Two-sided bounds on the ionization energies of HCaCl

HCaCl is linear, in the order H–Ca–Cl along z. It has Ca–H = 2.03 Å and Ca–Cl = 2.47 Å. Ĥ is the Coulomb Hamiltonian of 10 electrons (28 more are frozen) in 9 orbitals: 9σ² 10σ² 4π⁴ 11σ² of Hartree–Fock (RHF) in cc-pVDZ, and the 4 virtual combinations closest to the ANO-RCC-MB space. Its rounded integrals define a finite-basis problem, not the continuum one. Energies are in eV, with totals counted from E(RHF) = −1136.917 Eh. The Fock levels are 9σ −27.39 (90% on Cl), 10σ −12.09 (92% on Cl), 4π −11.33 (98% on Cl), 11σ −9.33 (63% on H), 5π 1.69 (98% on Ca), 12σ 2.17 (87% on Ca) and 13σ 7.90 (70% on Ca). Percentages are uncertified weights of orbitals on atoms and, below, of vectors in excitations i → a of the RHF determinant (only the largest are listed).

ψ is the lowest of 1436 ¹A₁ states (in C₂v). Bound the vertical ionization energies I₁ ≤ I₂ ≤ …, counted within each symmetry, to ²A₁ and ²B₂ states of HCaCl⁺ in the same orbitals, with trial spaces of up to n + 1 holes and n particles (1h, 2h1p, …) and sharp floors under higher levels. Bounds are rounded outwards. Widths are taken from the printed bounds; other table entries, intermediate steps and diagnostics use unrounded values.

As exceptions, the intervals for I + ε and comparisons between bounds come from the printed numbers. In the tables, the Ritz value θ₁ is an upper bound, and so is rounded up.

A converged Temple bound fixes ψ's energy at −0.3574. Counted from there, Ritz values θ_j are upper bounds on I_j. Let W be the Gram matrix of their residuals, with W₁₁ = σ₁². Let β_m be level m + 1, rounded down after an untimed diagonalization and proved by a Cholesky factorization, so that I_(m+1) ≥ β_m. If θ_m < β_m, the eigenvalues of the m×m matrix θ_j δ_jk − W_jk/√((β_m − θ_j)(β_m − θ_k)) are lower bounds on I₁ to I_m (Lehmann; Temple for m = 1).

²A₁ has 2308 states, beginning with 92% 11σ hole, 93% 10σ hole, 57% 10σ 11σ → 12σ and 74% 4π 11σ → 5π, and β₁ = 11.60, β₂ = 15.06 and β₃ = 15.29. The bare 11σ hole has θ = 9.334 + 0.357, and 85% of its variance is from 2h1p terms; its largest part is 51% 11σ² → 13σ. At 2h1p, θ₁ = 8.754, θ₂ = 11.943, W₁₁ = 2.533, W₂₂ = 6.198 and |W₁₂| = 0.5796. Temple gives I₁ ≥ 8.754 − 2.533/(11.60 − 8.754) ≈ 7.86. For m = 2 the diagonal is 8.754 − 2.533/6.306 = 8.35 and 11.943 − 6.198/3.117 = 9.95, and the coupling 0.5796/√(6.306×3.117) = 0.131, so I₁ ≥ 8.34 and I₂ ≥ 9.96.
space | size | ms | θ₁ | σ₁ | I₁ ≥ (m = 1) | I₁ ≥ (m = 2) | I₁ ≥ (m = 3) | I₂ without β₁
1h | 3 | 9 | 9.70 | 3.75 | 2.33 | 6.29 | – | [7.12, 12.45]
2h1p | 37 | 7 | 8.76 | 1.59 | 7.86 | 8.34 | – | [9.96, 11.95]
3h2p | 229 | 8 | 8.668 | 0.632 | 8.531 | 8.605 | 8.607 | [11.43, 11.62]
4h3p | 767 | 41 | 8.6583 | 0.0931 | 8.6552 | 8.6568 | 8.6569 | [11.5983, 11.6024]
5h4p | 1541 | 300 | 8.6581 | 0.0187 | 8.6579 | 8.6580 | 8.6580 | [11.6018, 11.6022]
At 3h2p, m = 3 is 2.2 times as tight as Temple.

²B₂ has 2200 states, beginning with 94% 4π hole, 89% 4π 11σ → 12σ, 83% 4π 11σ → 12σ and 72% 10σ 11σ → 5π, and β₁ = 14.37, β₂ = 15.25 and β₃ = 16.02. The bare 4π hole has θ = 11.335 + 0.357, and 57% of its variance is from 2h1p terms; its largest part is 22% 4π² → 5π. At 2h1p, Temple gives I₁ ≥ 11.230 − 2.503²/(14.37 − 11.230) ≈ 9.23.
space | size | ms | θ₁ | σ₁ | I₁ ≥ (m = 1) | I₁ ≥ (m = 2) | I₁ ≥ (m = 3)
1h | 1 | 3 | 11.70 | 4.00 | 5.72 | – | –
2h1p | 26 | 9 | 11.24 | 2.50 | 9.23 | – | –
3h2p | 200 | 9 | 10.90 | 0.793 | 10.71 | 10.75 | 10.75
4h3p | 725 | 40 | 10.8808 | 0.118 | 10.8767 | 10.8775 | 10.8780
5h4p | 1475 | 280 | 10.8806 | 0.0355 | 10.8801 | 10.8802 | 10.8802
At 4h3p, m = 3 is 1.5 times as tight as Temple.

The best bounds, including those from β, compare with Koopmans' theorem (ε is the Fock level, as rounded) as follows, for the distinct tabulated levels enclosed to within 2 eV:
state | largest part | I | width/I | Koopmans' −ε | I + ε
1 ²A₁ | 92% 11σ hole | [8.6580, 8.6581] | 0.0012% | 9.33 | [−0.6720, −0.6719]
1 ²B₂ | 94% 4π hole | [10.8802, 10.8806] | 0.0037% | 11.33 | [−0.4498, −0.4494]
2 ²A₁ | 93% 10σ hole | [11.6018, 11.6022] | 0.0034% | 12.09 | [−0.4882, −0.4878]